Thermal correlation of the spin-½ XY ferromagnet on the quartz net at T = 6

The infinite quartz net has sites A, B and C in each cell (x,y,z). The bonds are A–B, A–B(−1,0,0), A–C(−1,0,−1), A–C(0,−1,−1), B–C, B–C(0,−1,0) and their translates, where a bare letter means cell 0. Each site has Pauli matrices X, Y, Z, and H is the sum of −XᵢXⱼ − YᵢYⱼ over bonds. Bound ⟨X₁X₂⟩, where spin 1 is on A and spin 2 is on B, in any equilibrium state at temperature T = 6 that has all of H's symmetries.

Bounds are rounded outwards (lower ones down, upper ones up), unless marked "about". Gaps come from the printed numbers.

In equilibrium no local operator a can lower the free energy, which gives the energy–entropy balance ⟨a†[H,a]⟩/T ≥ ⟨a†a⟩ ln(⟨a†a⟩/⟨aa†⟩). The right side is convex, and so at least its tangent (1 + t)⟨a†a⟩ − c⟨aa†⟩ whenever c ≥ eᵗ.

Number the nearby sites 3 = B(−1,0,0), 4 = C(−1,0,−1), 5 = C(0,−1,−1), 6 = A(1,0,0), 7 = C, 8 = C(0,−1,0). Then [H, X₁] = 2iZ₁Y₂ + 2iZ₁Y₃ + 2iZ₁Y₄ + 2iZ₁Y₅ and [H, Z₁] = 2iY₁X₂ − 2iX₁Y₂ + 2iY₁X₃ − 2iX₁Y₃ + 2iY₁X₄ − 2iX₁Y₄ + 2iY₁X₅ − 2iX₁Y₅, and so on. Symmetry, with complex conjugation, reduces the averages needed below to m₁ = ⟨X₁X₂⟩, m₂ = ⟨Z₁Z₂⟩, m₃ = ⟨X₂X₃⟩, m₄ = ⟨X₂X₄⟩ and m₅ = ⟨X₂X₅⟩. Each inequality is scaled to whole numbers.

For a lower bound:
a = X₁X₂ + Y₁Y₂ − Z₁Z₂ has ⟨a†a⟩ = 3 + 4m₁ − 2m₂, ⟨aa†⟩ = 3 + 4m₁ − 2m₂ and ⟨a†[H,a]⟩ = 48m₁ + 16m₃ + 16m₄ + 16m₅, and with t = 0, c = 1 gives 3m₁ + m₃ + m₄ + m₅ ≥ 0.
a = X₂ + X₁ − iY₁Z₂ − iZ₁Y₂ has ⟨a†a⟩ = 4 + 4m₂, ⟨aa†⟩ = 4 + 8m₁ − 4m₂ and ⟨a†[H,a]⟩ = −8 + 48m₁ − 8m₂, and with t = −1/8, c = 23/26 gives −101 + 1176m₁ − 653m₂ ≥ 0.
a = Z₂ − iX₁Y₂ + iY₁X₂ − Z₁ has ⟨a†a⟩ = 4 − 8m₁ − 4m₂, ⟨aa†⟩ = 4 + 8m₁ − 4m₂ and ⟨a†[H,a]⟩ = −16 + 80m₁ + 16m₂ − 16m₃ − 16m₄ − 16m₅, and with t = −1/4, c = 11/14 gives −53 + 538m₁ + 53m₂ − 56m₃ − 56m₄ − 56m₅ ≥ 0.
Added with weights 603, 1, 11, these make −684 + 8903m₁ − 70m₂ − 13m₃ − 13m₄ − 13m₅ ≥ 0. As no m exceeds 1 in size, m₁ ≥ 575/8903, about 0.065.

For an upper bound:
a = X₁X₂ + Y₁Y₂ + Z₁Z₂ has ⟨a†a⟩ = 3 − 4m₁ − 2m₂, ⟨aa†⟩ = 3 − 4m₁ − 2m₂ and ⟨a†[H,a]⟩ = 48m₁ − 16m₃ − 16m₄ − 16m₅, and with t = 0, c = 1 gives 3m₁ − m₃ − m₄ − m₅ ≥ 0.
a = X₂ + X₁ + iY₁Z₂ + iZ₁Y₂ has ⟨a†a⟩ = 4 + 8m₁ − 4m₂, ⟨aa†⟩ = 4 + 4m₂ and ⟨a†[H,a]⟩ = 8 + 64m₁ − 8m₂ + 16m₃ + 16m₄ + 16m₅, and with t = 1, c = 11/4 gives 13 − 16m₁ + 53m₂ + 8m₃ + 8m₄ + 8m₅ ≥ 0.
a = Z₂ + iX₁Y₂ − iY₁X₂ − Z₁ has ⟨a†a⟩ = 4 + 8m₁ − 4m₂, ⟨aa†⟩ = 4 − 8m₁ − 4m₂ and ⟨a†[H,a]⟩ = 16 + 80m₁ − 16m₂ + 16m₃ + 16m₄ + 16m₅, and with t = 3/2, c = 9/2 gives 4 − 16m₁ − 4m₂ + m₃ + m₄ + m₅ ≥ 0.
Added with weights 21, 1, 13, these make 65 − 161m₁ + m₂ ≥ 0. As no m exceeds 1 in size, m₁ ≤ 66/161, about 0.410.

Imposing this for every a on k connected sites, at 12 equally spaced t up to ±1.1, with stationarity and positive density matrices on k + 1 sites, is a semidefinite program. Gaps are relative to a 14-site cluster's uncertified 0.16.
k | shapes of k sites | unknown averages | m₁ ≥ | m₁ ≤ | gap | time
1 | 1 | 2 | −0.002 | 1.000 | 626% | 0.1 s
2 | 1 | 8 | 0.076 | 0.411 | 209% | 0.1 s
3 | 3 | 91 | 0.094 | 0.323 | 143% | 2 s
The short upper bound above beats the row k = 2, whose grid lacks its t = 0, 1 and 3/2.

At k = 3, the range is [−0.641, 0.641] without the balance inequalities, [0.094, 0.640] with only the negative t, [0.081, 0.324] with only the positive t, and [0.092, 0.356] with four t up to ±0.9. Leaving out stationarity changes neither end by as much as 0.001. At other temperatures, with the t spaced to suit, it is [0.036, 0.049] at T = 24, [0.063, 0.116] at T = 12, [0.123, 0.637] at T = 3 and [0.143, 0.640] at T = 3/2.